The kinetic energy of germane from density matrices under an energy cap

Germane, GeH₄, is a regular tetrahedron with twofold axes x, y and z. It has Ge–H = 1.54 Å. Ĥ is the Coulomb Hamiltonian of 8 electrons (28 more are frozen) in 8 orbitals: 4a₁² 4t₂⁶ of Hartree–Fock (RHF) in cc-pVDZ, and the 4 virtual combinations closest to the STO-3G space. Its rounded integrals define a finite-basis problem, not the continuum one. Energies are in mEh, with totals counted from E(RHF) = −2077.643 Eh. The Fock levels are 4a₁ −738 (59% on Ge), 4t₂ −471 (60% on H), 5a₁ 384 (60% on H) and 5t₂ 431 (61% on Ge). Percentages are uncertified weights of orbitals on sets of like atoms and, below, of vectors in excitations i → a of the RHF determinant (only the largest are listed).

ψ is the lowest of 468 ¹A states (in D₂), and A is the kinetic energy, ½Σp² over the 8 active electrons (in Eh). Operators are projected on these states. Enclose ⟨A⟩ in ψ by semidefinite programs over the 316 elements of the one- and two-electron density matrices, given the electron number N, the spin S and an upper bound U on the energy. Bounds are rounded outwards. Widths are taken from the printed bounds; other table entries, intermediate steps and diagnostics use unrounded values.

The one-electron matrix of A has the rounded eigenvalues 0.81, 0.86 (×3), 2.65 (×3), 2.87. Filling the unrounded ones from either end with 4 pairs gives A₋ = 6.7 ≤ A ≤ A₊ = 21.7. Shell by shell, RHF gives 2×1.452 (4a₁) + 6×1.039 (4t₂) ≈ 9.14. Every state has ⟨O†O⟩ ≥ 0 for O ~ aa (D), a†a† (Q) and a†a (G), and ⟨O†O + OO†⟩ ≥ 0 for aaa (T1) and a†aa (T2). For O ~ a†a that keep its spin and spatial symmetry, the eigenstate ψ also obeys 4 Brillouin equations ⟨[Ĥ, O]⟩ = 0 (B) and, being the lowest, stability, ⟨[O†, [Ĥ, O]]⟩ ≥ 0 (St). So ⟨A⟩ lies between the extremes of A over all density matrices that pass these tests and have ⟨Ĥ⟩ ≤ U; no gap is needed. With U = −53.50, from full CI, verified dual solutions give these intervals, whose widths are in units of 0.147, the distance from RHF's 9.139 to the uncertified true 9.286:
conditions | largest block | seconds | energy ≥ | ⟨A⟩ | width
D and occupations ≤ 2 | 12 | 0.34 | −1656 | [6.7, 15.9] | 63
DQ | 12 | 0.45 | −127 | [8.4, 11.1] | 18
DQG | 16 | 0.88 | −70 | [8.8, 9.9] | 7.5
DQG + B | 16 | 0.81 | −70 | [9.20, 9.55] | 2.4
DQG + T1 + T2 | 128 | 24 | −53.64 | [9.240, 9.334] | 0.64
DQG + T1 + T2 + B | 128 | 22 | −53.64 | [9.272, 9.301] | 0.20

B removes 68% of the DQG width. It cannot raise the energy bound, since the relaxed set is closed under orbital rotations. T1 and T2 take the distance from that bound to U from 16.5 to 0.14, for which a square-root law predicts a width of 1.1×√(0.14/16.5) ≈ 0.10; it is 0.094. Keeping occupations between 0 and 2, DQG + B gives [9.19, 9.58] without D, [9.19, 9.60] without Q and [9.1, 10.9] without G.

On states of this N and S, with the squares O†O sorted by O's spin, the DQG certificates read, with rounded multipliers, A − 8.8 ⪰ 0.0146(U − Ĥ) + squares, whose mean in ψ includes 49% from singlet G, 30% from triplet G and 8.6% from singlet D; and 9.9 − A ⪰ 0.0166(U − Ĥ) + squares, whose mean in ψ includes 40% from singlet G, 22% from triplet G and 20% from singlet Q. DQG's extreme one-electron density matrices (uncertified) differ most in:
element | of A | at the minimum | in ψ | at the maximum
4a₁–5a₁ | 0.95 | −0.100 | 0.008 | 0.139
4t₂–5t₂ | 0.54 | −0.069 | 0.005 | 0.076
5a₁ | 2.22 | 0.027 | 0.032 | 0.050
4t₂ (one orbital) | 1.04 | 1.977 | 1.974 | 1.957
The minimum has |⟨[Ĥ, O]⟩| = 240 for the rotation of 4a₁ into 5a₁, and a violated doublet T2 condition, led by a†(4t₂) a(4a₁) a(5t₂). The maximum has |⟨[Ĥ, O]⟩| = 230 for the rotation of 4a₁ into 5a₁, and a violated doublet T2 condition, led by a†(4t₂) a(4a₁) a(5t₂).

Looser caps give these intervals, beside the extremes over genuine states under the same cap:
cap U | all ¹A states (uncertified) | DQG | DQG + B | DQG + B + St
none | – | [6.7, 21.7] | [9.1, 19.9] | [9.1, 15.5]
0 (RHF) | [8.4, 10.3] | [8.3, 10.5] | [9.12, 9.85] | [9.12, 9.85]
−51.5 (CISD) | [9.11, 9.47] | [8.8, 9.9] | [9.19, 9.57] | [9.19, 9.57]
−53.50 (full CI) | [9.276, 9.296] | [8.8, 9.9] | [9.20, 9.55] | [9.20, 9.55]

Under the RHF cap, DQG + B gives a narrower interval than perfect knowledge of which density matrices belong to states would. With no cap, B and St leave 43% of DQG's interval, and B alone 72%. The RHF value, 9.1393, is first excluded by DQG + B, and DQG + T1 + T2 + B proves that correlation in this space raises ⟨A⟩ by 0.132 to 0.162 Eh.